68 electrons in a three-dimensional parabolic dot

N = 68 electrons have H = Σ½(pᵢ² + rᵢ²) + ΣV(rᵢⱼ) on ℝ³, in oscillator units, with V = 1/r for each of 2278 pair distances r. This is Hooke's atom with ω = 1 in atomic units. E is the ground-state energy.

Bounds are rounded outwards (lower ones down, upper ones up), and the constants in the tangent bound in the safe direction. Gaps come from the printed numbers.

Filling shells gives 2 × 1.5 + 6 × 2.5 + 12 × 3.5 + 20 × 4.5 + 28 × 5.5 = 304 for V = 0, of which 302.5 is internal. Keeping fractions x of the internal kinetic energy and y of the trap leaves 302.5√(xy).

Tangent: convexity in r² gives 1/r ≥ 3/(2 × 4.4) − r²/(2 × 4.4³). Over 2278 pairs that uses 68 × 1/4.4³ ≤ 0.79828 of the trap, so E ≥ 1.5 + 302.5√0.20172 + 3417/4.4, at least 913.95.

Pairs: give them 0.15 of the kinetic energy and 0.82 of the trap, as 0.3p²/68 + 0.82r²/136 + 1/r each. Its levels are certified to be at least 0.3529 if even and 0.3534 if odd, and the Young diagram [2³⁴] allows the most even pairs, (2278 − 1088)/2 = 595. So E ≥ 1.5 + 302.5√(0.85 × 0.18) + 595 × 0.3529 + 1683 × 0.3534 ≥ 924.57. Giving them everything, as Hall and Post do, yields 903.49.

Onsager: centre a countercharge 68 on the centre of mass, ρ = 0, filling a ball of radius 4.35. Its potential is at least 102(1 − ρ²/56.7675)/4.35, and its self-energy is 2774.4/4.35. Spreading each electron in a ball of radius 4.35/∛68 costs at most 0.9∛68/4.35. As field energy is positive, ΣV + 0.82612 × ½Σρᵢ² ≥ 1 × (956.690 − 57.425) up to rounding, so E ≥ 1.5 + 302.5√0.17388 + 899.265, at least 1026.90.

From above, average the C(30, 28) determinants of least quanta at internal frequency Ω. By relative quanta q, with 1/r in units of √(Ω/2π):
q | pairs | ⟨1/r⟩ | product
0 | 193381/1856 | 2 | 208.385
1 | 126747/232 | 4/3 | 728.431
2 | 102909/464 | 7/6 | 258.751
3 | 74955/116 | 1 | 646.164
4 | 167335/928 | 11/12 | 165.291
5 | 89271/232 | 5/6 | 320.657
6 | 35861/464 | 25/32 | 60.380
7 | 3087/29 | 35/48 | 77.619
8 | 19845/1856 | 133/192 | 7.407
The sum is 2473.085, so the energy is 1.5 + 151.25(Ω + 1/Ω) + 986.618√Ω, and Ω = 0.4 gives E ≤ 1064.12.

Relative to the shift 1064.12 − 304, the gaps are 20% for the tangent, 18% for pairs and 4.9% for Onsager, so 1026.90 ≤ E ≤ 1064.12.

For other N:
N | free | tangent point | tangent bound | radius | Onsager | Ω | upper
34 | 123 | 3.65 | 298.68 | 3.6 | 326.24 | 0.49 | 342.64
67 | 298.5 | 4.4 | 892.47 | 4.35 | 1002.05 | 0.41 | 1038.76
69 | 309.5 | 4.45 | 935.75 | 4.35 | 1051.84 | 0.4 | 1089.70
136 | 768 | 5.45 | 2834.57 | 5.35 | 3251.69 | 0.33 | 3338.57